Heat-bath dynamics of the paths of a 3-state Markov chain

A doubly infinite sequence of the letters a, b, c is a stationary Markov chain, whose transition matrix is [[3,1,0], [2,1,1], [1,3,0]]/4. At rate 1 each site is redrawn given all the others. Bound the generator's gap Δ in equilibrium.

All bounds are rounded outwards (lower ones down, upper ones up). The percentage width comes from the printed bounds.

Minus the generator is H = Σhᵢ, with projectors hᵢ = 1 − (conditional average over site i). In each context, with a dot for that site, the odds of a:b:c are
9:2:0 in a·a
3:1:0 in a·b
6:2:1 in b·a
2:1:3 in b·b
1:2:0 in c·a
1:3:0 in c·b
Elsewhere its value is forced.
The moves connect all fillings of 2 or more sites, so only constants are invariant.

Path coupling gives Δ ≥ κ if a one-site difference between two copies always heals faster, by κ, than it spreads. The same update rule extends to forbidden configurations, so the copies may pass through those. The difference heals at rate 1, and spreads at the total variation by which it shifts a neighbour's law. When the site beyond is a, b, c, that is:
difference | left | right | worst total
a/b | 3/44, 7/18, 1/12 | 5/33, 1/2, 0 | 8/9
a/c | 9/11, 7/9, 1/3 | 16/33, 1/2, 0 | 29/22
b/c | 3/4, 5/6, 1/4 | 4/9, 7/12, 0 | 17/12
So κ = 1 − 17/12 = −5/12, which fails.

H² is H plus anticommutators, and only nearby ones can be negative. They obey {hᵢ,hⱼ} ≥ −c(hᵢ + hⱼ), with c the largest canonical correlation below 1 between the two sites, given the rest. The leading cases, one for each nonzero value:
context | joint weights | c²
a··a | [[27,6,0], [6,2,1], [0,0,0]] | 34/363
a··b | [[9,3,0], [2,1,3], [0,0,0]] | 71/176
b··a | [[18,4,0], [6,2,1], [3,6,0]] | 8019x² − 2187x + 128 = 0, x = (81 + √929)/594
b··b | [[6,2,0], [2,1,3], [1,3,0]] | 216x² − 127x + 16 = 0, x = 0.405
c··a | [[9,2,0], [18,6,3], [0,0,0]] | 4/99
c··b | [[3,1,0], [6,3,9], [0,0,0]] | 23/144
So c ≤ 0.637: H² ≥ (1 − 2c)H has coefficient −0.274 and fails.

The transfer matrix on a, b, c is [[3,1,0], [2,1,1], [1,3,0]]/4. From (x − 1)(8x² − 1) = 0 its top eigenvalue is 1, with left vector (9, 4, 1) and right (1, 1, 1). So P(aa) = 27/56, P(ab) = 9/56, P(ba) = 1/7, P(bb) = 1/14, P(bc) = 1/14, P(ca) = 1/56, P(cb) = 3/56.

Upper bounds. A test function Σₓe^(ikx)uₓ gives Δ ≤ f/S, its Dirichlet form over its variance, per site. Below, [w] is 1 where the string w occurs and 0 elsewhere. For u = [a] − [c] at k = 0, f sums probability × rate × |change|² over one direction of each move that contributes: (c→a)a 1/56 × 2/3 × 4; (c→a)b 3/56 × 1/3 × 4; (c→b)a 1/56 × 2/9 × 1; (c→b)b 3/56 × 1/6 × 1; a(b→a)a 9/112 × 9/11 × 1; a(b→a)b 9/224 × 3/4 × 1; b(b→a)a 1/28 × 2/3 × 1; b(b→a)b 1/56 × 1/3 × 1; c(b→a)a 3/112 × 1/3 × 1; c(b→a)b 3/224 × 1/4 × 1. S is the Fourier sum of the covariances at all distances, and both come from unrounded values. The best few distinct bounds from each length of string, with k the best multiple of π/2 or π/3 for each u:
u | mean | covariance at distance 0, 1, … | k | S | f | Δ ≤
[a] | 9/14 | 45/196, 27/392, 45/1568 | 0 | 621/1372 | 0.1677 | 0.371
[c] | 1/14 | 13/196, −1/196, 13/1568 | π | 19/196 | 43/1008 | 301/684
[a] − [c] | 4/7 | 19/49, 27/196, 19/392 | 0 | 279/343 | 0.270 | 0.332
[b] − [c] | 3/14 | 61/196, −39/392, 61/1568 | π | 123/196 | 0.2193 | 0.350
[bc] | 1/14 | 13/196, −1/196, 13/1568 | π | 19/196 | 43/1008 | 301/684
[cb] | 3/56 | 159/3136, −9/3136, 45/6272 | π | 33/448 | 5/128 | 35/66
[aaa] | 81/224 | 0.231, 0.140, 0.0726 | 0 | 0.728 | 2769/5632 | 0.676
[bcb] | 3/56 | 159/3136, −9/3136, 45/6272 | π | 33/448 | 5/128 | 35/66
Optimizing u on 2, 3, 4, 5, 6 sites (4, 10, 24, 58, 140 parameters, 0.1 s) gives Δ ≤ 0.318, 0.2974, 0.2962, 0.2959, 0.2958 at k = π.

Lower bounds. Let εₘ be the least nonzero level of m consecutive terms with the worst fixed boundary. Terms more than 1 apart commute, so their products are ≥ 0, and ‖h‖ ≤ 1. Squaring the block and adding its translates, as Knabe did, then gives Δ ≥ (mεₘ − 1)/(m − 1). Gosset and Mozgunov's weights j(m + 1 − j) on the terms give (28/27)(ε₆ − 3/28) at m = 6. A semidefinite program also finds a γ for which H² − γH splits into positive m-term pieces and positive distant products, so Δ ≥ γ.
m | largest matrix | εₘ ≥ | that boundary | Knabe | Gosset–Mozgunov | unknowns in the program | γ | seconds
2 | 7 | 0.3635 | b…b | none | none | 10 | 0.0447 | 0.04
3 | 17 | 0.3145 | b…b | none | 0.0201 | 87 | 0.251 | 0.05
4 | 41 | 0.3103 | c…b | 0.0804 | 0.131 | 577 | 0.283 | 0.2
5 | 99 | 0.2918 | b…b | 0.114 | 0.162 | 3532 | 0.2931 | 10
6 | 239 | 0.2918 | b…c | 0.150 | 0.191 | – | not run | 0.08

So 0.2931 ≤ Δ ≤ 0.2958, a width of 0.91% of the upper bound.